An electron in a disc with a magnetic field: Temple and Lehmann bounds

In effective atomic units, H = ½(−i∇ + A)² acts in the 2D continuum region r < 1.5, with ψ = 0 at r = 1.5. The vector potential A_φ = ½r describes a uniform field B = 1. States go as e^(imφ). Enclose E, the second level with m = 0. Levels are counted within that sector.

Bounds, including intermediate ones, are rounded outwards (lower ones down, upper ones up). Gaps and percentages come from the printed numbers.

If E < ρ ≤ E₃, the third level, then (H − E)(H − ρ) ≥ 0. That gives Temple's E ≥ ⟨H⟩ − variance/(ρ − ⟨H⟩) whenever ⟨H⟩ < ρ. Here ½(m/r + A_φ)² = 0.125r². Since 0.125r² ≥ 0, and the third level without it is at least 16.64, E₃ ≥ 16.64. Rounding down, take ρ = 16.6.

Put r = 1.5x and write the radial function as f(x). On 0 < x < 1,
  Hf = [−64x f″ − 64f′ + 81x³ f]/(288x).
The measure is x dx, and f needs f(1) = 0. The first three basis functions are
  f₁ = 1 − x²,  Hf₁ = 8/9 + (9/32)x² − (9/32)x⁴
  f₂ = x² − x⁴,  Hf₂ = −8/9 + (32/9)x² + (9/32)x⁴ − (9/32)x⁶
  f₃ = x⁴ − x⁶,  Hf₃ = −(32/9)x² + 8x⁴ + (9/32)x⁶ − (9/32)x⁸
i, j | ⟨fᵢ, fⱼ⟩ | ⟨fᵢ, Hfⱼ⟩ | ⟨Hfᵢ, Hfⱼ⟩
1, 1 | 1/6 | 539/2304 | 726667/1658880
1, 2 | 1/24 | 1361/17280 | 1416587/3317760
2, 2 | 1/60 | 2641/34560 | 16570913/17418240
1, 3 | 1/60 | 1361/34560 | 2416907/5806080
2, 3 | 1/120 | 3217/60480 | ≈1.07665003
3, 3 | 1/210 | 7303/161280 | 98676407/69672960

The 2×2 secular equation ε² − 9.668981ε + 11.20692 ≈ 0 has roots 1.3467 and 8.3224 (rounded up), so E ≤ 8.3224. Lehmann's vector, which maximizes the Temple bound, is near
  f = f₁ − 5f₂ = 1 − 6x² + 5x⁴,
  Hf = 16/3 − (5039/288)x² − (27/16)x⁴ + (45/32)x⁶,
with ⟨H⟩ = 521/64 ≈ 8.14 and variance 53.44. Subtracting 53.44/8.46 ≈ 6.32 gives E ≥ 1.82.
The 3×3 secular equation ε³ − 33.6497ε² + 219.109ε − 236.401 ≈ 0 has roots 1.3461, 6.9185 and 25.386 (rounded up), so E ≤ 6.9185. Lehmann's vector is near
  f = 3f₁ − 17f₂ + 10f₃ = 3 − 20x² + 27x⁴ − 10x⁶,
  Hf = 160/9 − (3045/32)x² + (595/8)x⁴ + (243/32)x⁶ − (45/16)x⁸,
with ⟨H⟩ = 100045/14304 ≈ 6.99420 and variance 1.6447. Subtracting 1.6447/9.6058 ≈ 0.17122 gives E ≥ 6.822.

More polynomials close the gap, which is given relative to Δ = E₃ − E ≈ 9.87:
functions | Ritz upper | Temple with Ritz's vector | Lehmann lower | gap/Δ | seconds
2 | 8.4 | 1.8 | 1.8 | 0.67 | 0.002
3 | 6.919 | 6.417 | 6.829 | 0.0091 | 0.003
4 | 6.8601 | 6.8418 | 6.8587 | 1.4e-4 | 0.004
5 | 6.859123 | 6.858894 | 6.859100 | 2.3e-6 | 0.006
7 | 6.85911551211 | 6.85911550819 | 6.85911551131 | 8.1e-11 | 0.009

The lower bound that each floor gives, with three functions (the last is min Hψ/ψ for a polynomial with two nodes):
floor | ρ | Lehmann
potential's minimum | 16.64 | 6.8305
local energy | 16.73 | 6.8320
At ρ = 16.6, raising the lower bound from 6.829 to 6.85911551131 closes 33% of the 3-function gap.

Local-energy bounds on the same level as the outer wall moves:
outer wall's r | lower | upper
1.05 | 13.8621 | 13.8622
1.35 | 8.4307 | 8.4308
1.5 | 6.8591 | 6.8592
1.95 | 4.1553 | 4.1554